Six particles with a Gaussian well in one dimension: the lowest level of each permutation symmetry

Six particles of equal mass move in the one-dimensional continuum at zero total momentum, with H = Σpᵢ²/2m + Σv(rᵢⱼ) over 15 pairs and v(r) = −8 exp(−r²). Units are ħ = m = 1. Functions of their positions are sorted by Young diagrams, from the symmetric [6] to the antisymmetric [1,1,1,1,1,1]. Bound the bottom E of the spectrum for each diagram. Which orderings follow?

Bounds and ranges are rounded outwards (lower ends down, upper ends up). Gaps come from the printed numbers.

Pairs. At zero total momentum H is the sum over pairs of ap² + v with a = 2/6 (Hall–Post), so an even pair is above that operator's lowest even level, and an odd pair above its lowest odd one (0 if there is none). These are at least −6.493 and −3.757. On average, even pairs outnumber odd ones by the diagram's content, Σ(column − row).
Stars. H is also half the sum, over each choice of a central particle, of the others moving independently around it in ap² + v with a = 1/5 (Lévy-Leblond). They must fill its levels as if each column of the diagram were one kind of fermion. Let Fₙ be the sum of the lowest n, and F′ₙ the same for particles that must vanish at the centre, which see each odd level twice. A column of length n then contributes [(6 − n)Fₙ + nF′ₙ₋₁]/2. The lowest states are at or above −6.811, −4.595, −2.722, −1.243, −0.255 and −0.001 (just under the continuum).
diagram | content | even, odd pairs | pairs: E ≥ | star sum | stars: E ≥
[6] | 15 | 15, 0 | −97.40 | 15 F₁ | −102.17
[5,1] | 9 | 12, 3 | −89.19 | 2 F₂ + F′₁ + 10 F₁ | −95.52
[4,2] | 5 | 10, 5 | −83.72 | 4 F₂ + 2 F′₁ + 5 F₁ | −88.87
[4,1,1] | 3 | 9, 6 | −80.98 | 1.5 F₃ + 1.5 F′₂ + 7.5 F₁ | −86.06
[3,3] | 3 | 9, 6 | −80.98 | 6 F₂ + 3 F′₁ | −82.23
[3,2,1] | 0 | 7.5, 7.5 | −76.88 | 1.5 F₃ + 1.5 F′₂ + 2 F₂ + F′₁ + 2.5 F₁ | −79.42
[3,1,1,1] | −3 | 6, 9 | −72.78 | F₄ + 2 F′₃ + 5 F₁ | −70.30
[2,2,2] | −3 | 6, 9 | −72.78 | 3 F₃ + 3 F′₂ | −69.96
[2,2,1,1] | −5 | 5, 10 | −70.04 | F₄ + 2 F′₃ + 2 F₂ + F′₁ | −63.65
[2,1,1,1,1] | −9 | 3, 12 | −64.57 | 0.5 F₅ + 2.5 F′₄ + 2.5 F₁ | −54.04
[1,1,1,1,1,1] | −15 | 0, 15 | −56.36 | 3 F′₅ | −35.04
Stars beat pairs for [3,1,1,1], [2,2,2], [2,2,1,1], [2,1,1,1,1] and [1,1,1,1,1,1].

Upper bounds come from one determinant for each column, a product that has exactly that symmetry because the columns fill nested sets of oscillator orbitals, the lowest being exp(−r²/2s). With Q quanta, their internal kinetic energy is (Q + 2.5)/2s, and their potential energy is a sum of Talmi integrals Iₖ, the means of v in the densities r²ᵏ exp(−r²/2s). As v is concave in r², any tangent α + λr² lies above it, and that solvable problem bounds E from the same side (envelope theory). The gap to the best lower bound is relative to the size of the lower bound.
diagram | Q | ⟨V⟩ | s | E ≤ | envelope: E ≤ | gap
[6] | 0 | 15I₀ | 0.12 | −97.34 | −96.14 | 0.062%
[5,1] | 1 | 12I₀ + 3I₁ | 0.126 | −89.03 | −86.96 | 0.18%
[4,2] | 2 | (39/4)I₀ + (9/2)I₁ + (3/4)I₂ | 0.133 | −81.00 | −78.00 | 3.2%
[4,1,1] | 3 | (69/8)I₀ + (45/8)I₁ − (9/8)I₂ + (15/8)I₃ | 0.143 | −73.89 | −69.26 | 8.8%
[3,3] | 3 | (33/4)I₀ + (9/2)I₁ + (9/4)I₂ | 0.139 | −73.26 | −69.26 | 9.5%
[3,2,1] | 4 | (111/16)I₀ + (111/16)I₁ − (27/16)I₂ + (45/16)I₃ | 0.149 | −66.42 | −60.75 | 14%
[3,1,1,1] | 6 | (43/8)I₀ + (595/64)I₁ − (141/16)I₂ + (485/32)I₃ − (175/16)I₄ + (315/64)I₅ | 0.174 | −54.14 | −44.45 | 23%
[2,2,2] | 6 | (321/64)I₀ + (129/16)I₁ − (81/32)I₂ + (45/16)I₃ + (105/64)I₄ | 0.169 | −53.09 | −44.45 | 24%
[2,2,1,1] | 7 | (135/32)I₀ + (651/64)I₁ − 9I₂ + (465/32)I₃ − (315/32)I₄ + (315/64)I₅ | 0.183 | −47.63 | −36.68 | 25%
[2,1,1,1,1] | 10 | a sum up to I₇ | 0.235 | −32.94 | −15.02 | 39%
[1,1,1,1,1,1] | 15 | a sum up to I₉ | 0.381 | −14.44 | – | 59%

What follows. The bounds order 44 of the 55 pairs of diagrams, through chains of these steps: [6] is below [5,1]; [5,1] is below [4,2]; [4,2] is below [4,1,1], [3,3] and [3,2,1]; [4,1,1] and [3,3] are below [3,1,1,1], [2,2,2] and [2,2,1,1]; [3,2,1] is below [2,2,1,1] and [2,1,1,1,1]; [3,1,1,1] is below [2,1,1,1,1] and [1,1,1,1,1,1]; and more. The step from [6] to [5,1] costs between 8.15 and 8.37.